Bounds on the charge gap of m-divinylbenzene in the Pariser–Parr–Pople model

The molecule is C₁₀H₁₀, with the SMILES C=Cc1cccc(C=C)c1. Its 10 carbons, numbered in that order, have one π orbital each, and the 10 bonds are 1–2–…–9, 3–10 and 7–10. The Hamiltonian is H = −Σ tᵢⱼhᵢⱼ + U Σ nᵢ↑nᵢ↓ + Σ Vᵢⱼ(nᵢ − 1)(nⱼ − 1), where hᵢⱼ = Σσ (c†ᵢσ cⱼσ + h.c.) hops along a bond. The hopping tᵢⱼ is 2.6 eV on 1–2 and 8–9, 2.2 eV on 2–3 and 7–8, and 2.4 eV on the other bonds, with U = 11.26 eV. The geometry is idealized as flat, with bonds of 1.4 Å, regular rings, radial bonds from the rings and 120° angles in the chains; 1–2–3–10 and 10–7–8–9 are trans. The last sum has each pair of atoms once. At r Å apart, Vᵢⱼ is Ohno's form U/√(1 + (Ur/14.4)²) rounded to 0.01 eV, which at the shortest distances gives 7.59 eV at 1.40 Å, 5.25 eV at 2.425 Å and 4.68 eV at 2.80 Å.

E(N) is the lowest energy of this finite lattice model with N π electrons and any spin. We bound Δ = E(11) + E(9) − 2E(10), the model's ionization energy less its electron affinity.

Bounds are rounded outwards (lower ones down, upper ones up). Differences and percentages come from the printed numbers.

The Hückel levels are ±5.2691, ±3.8358, ±3.0128, ±1.8868 and ±1.6268 eV, so 10 free electrons close a shell below a gap of 3.2536 eV. Atom by atom, the frontier orbitals are (0.41, 0.25, −0.29, −0.43, 0, 0.43, 0.29, −0.25, −0.41, 0) at −1.6268 eV and (0.41, −0.25, −0.29, 0.43, 0, −0.43, 0.29, 0.25, −0.41, 0) at 1.6268 eV. The interaction alone is least for occupations such as 1111111110, 1111111111 and 2111111111, with 9, 10 and 11 electrons. The graph is bipartite, so particle–hole symmetry gives E(11) = E(9) + 11.26 eV.

energy | N = 9 | N = 10 | N = 11 | second difference
free electrons | −29.6358 | −31.2626 | −29.6358 | 3.2536
least interaction energy | 0 | 0 | 11.26 | 11.26
best determinant found (upper bounds) | −22.362 | −21.251 | −11.102 | 9.038
Lanczos vector (upper bounds) | −23.625 | −22.690 | −12.365 | 9.390

The Lanczos vectors have spins 1/2, 0 and 1/2. To prove Δ > 0, lower bounds on E(9) and E(11) must add up to more than 2×(−22.690) = −45.380 eV. For each N we minimize ⟨H⟩ over moments for which ⟨A†B⟩ is a positive semidefinite matrix and ⟨A†(Σnᵢ − N)⟩ = 0, averaging over the symmetry (1↔9, 2↔8, 3↔7, 4↔6), and verify the dual solution in interval arithmetic. For N = 9 and 11 every multiplet has a member with total Sᶻ = ½, so that is fixed too. Rung 0 draws A and B from 1, cᵢσ, nᵢ, nᵢ↑nᵢ↓, cᵢ↑cᵢ↓ and the spins Sᵢ, and each later rung adds a family, all together with adjoints, spin-rotated images and i ↔ j.

rung | added | most moments | seconds | E(9) ≥ | E(10) ≥ | E(11) ≥ | Δ ≥ | Δ ≤
0 | – | 331 | 0.4 | −31.495 | −31.263 | −20.235 | −6.350 | 26.536
1 | nᵢ↓cᵢ↑ on the 10 atoms | 473 | 0.6 | −28.211 | −26.360 | −16.951 | 0.218 | 16.730
2 | c†ᵢσ cⱼσ′ and cᵢσ cⱼσ′ on the 10 bonds | 1237 | 6.0 | −25.241 | −23.663 | −13.981 | 6.158 | 11.336
3 | Sᶻᵢcⱼ↑ + S⁻ᵢcⱼ↓ on the 10 bonds | 1699 | 9.5 | −24.929 | −23.444 | −13.669 | 6.782 | 10.898
4 | nᵢcⱼ↑ on the 10 bonds | 2447 | 22 | −24.566 | −23.147 | −13.306 | 7.508 | 10.304
5 | c†ⱼ↓cᵢ↑cᵢ↓ on the 10 bonds | 3447 | 57 | −24.441 | −23.048 | −13.181 | 7.758 | 10.106

Rung 1 is the first to prove Δ > 0. By the last, 10 electrons are favoured over both 9 and 11 for every chemical potential between −22.690 + 24.441 = 1.751 and −13.181 + 22.690 = 9.509 eV. From rung 2 on, the interaction provably widens the free gap of 3.2536 eV. The last brackets on the three energies are 0.816, 0.358 and 0.816 eV wide, which makes that on Δ 2.348 eV wide, or 25% of the trial states' |Δ|.

Rung 4 gives these bounds when it is told less about the sector.

rung 4 with | E(9) ≥ | E(10) ≥ | E(11) ≥ | Δ ≥ | Δ ≤
no condition on Sᶻ | −24.815 | −23.147 | −13.555 | 7.010 | 10.304
only ⟨Σnᵢ⟩ = N | −24.816 | −23.147 | −13.556 | 7.008 | 10.304

These are some of the last rung's uncertified moments, with the symmetry-averaged trial states' in brackets.

moment | N = 9 | N = 10 | N = 11
⟨n₁⟩ | 0.816 (0.814) | 1.000 (1.000) | 1.184 (1.186)
⟨n₂⟩ | 0.977 (0.977) | 1.000 (1.000) | 1.023 (1.023)
⟨n₃⟩ | 0.917 (0.900) | 1.000 (1.000) | 1.083 (1.100)
⟨n₄⟩ | 0.883 (0.828) | 1.000 (1.000) | 1.117 (1.173)
⟨n₅⟩ | 0.920 (0.980) | 1.000 (1.000) | 1.080 (1.020)
⟨n₁₀⟩ | 0.892 (0.983) | 1.000 (1.000) | 1.108 (1.017)
Σ⟨nᵢ↑nᵢ↓⟩ | 1.420 (1.523) | 1.852 (1.917) | 2.420 (2.523)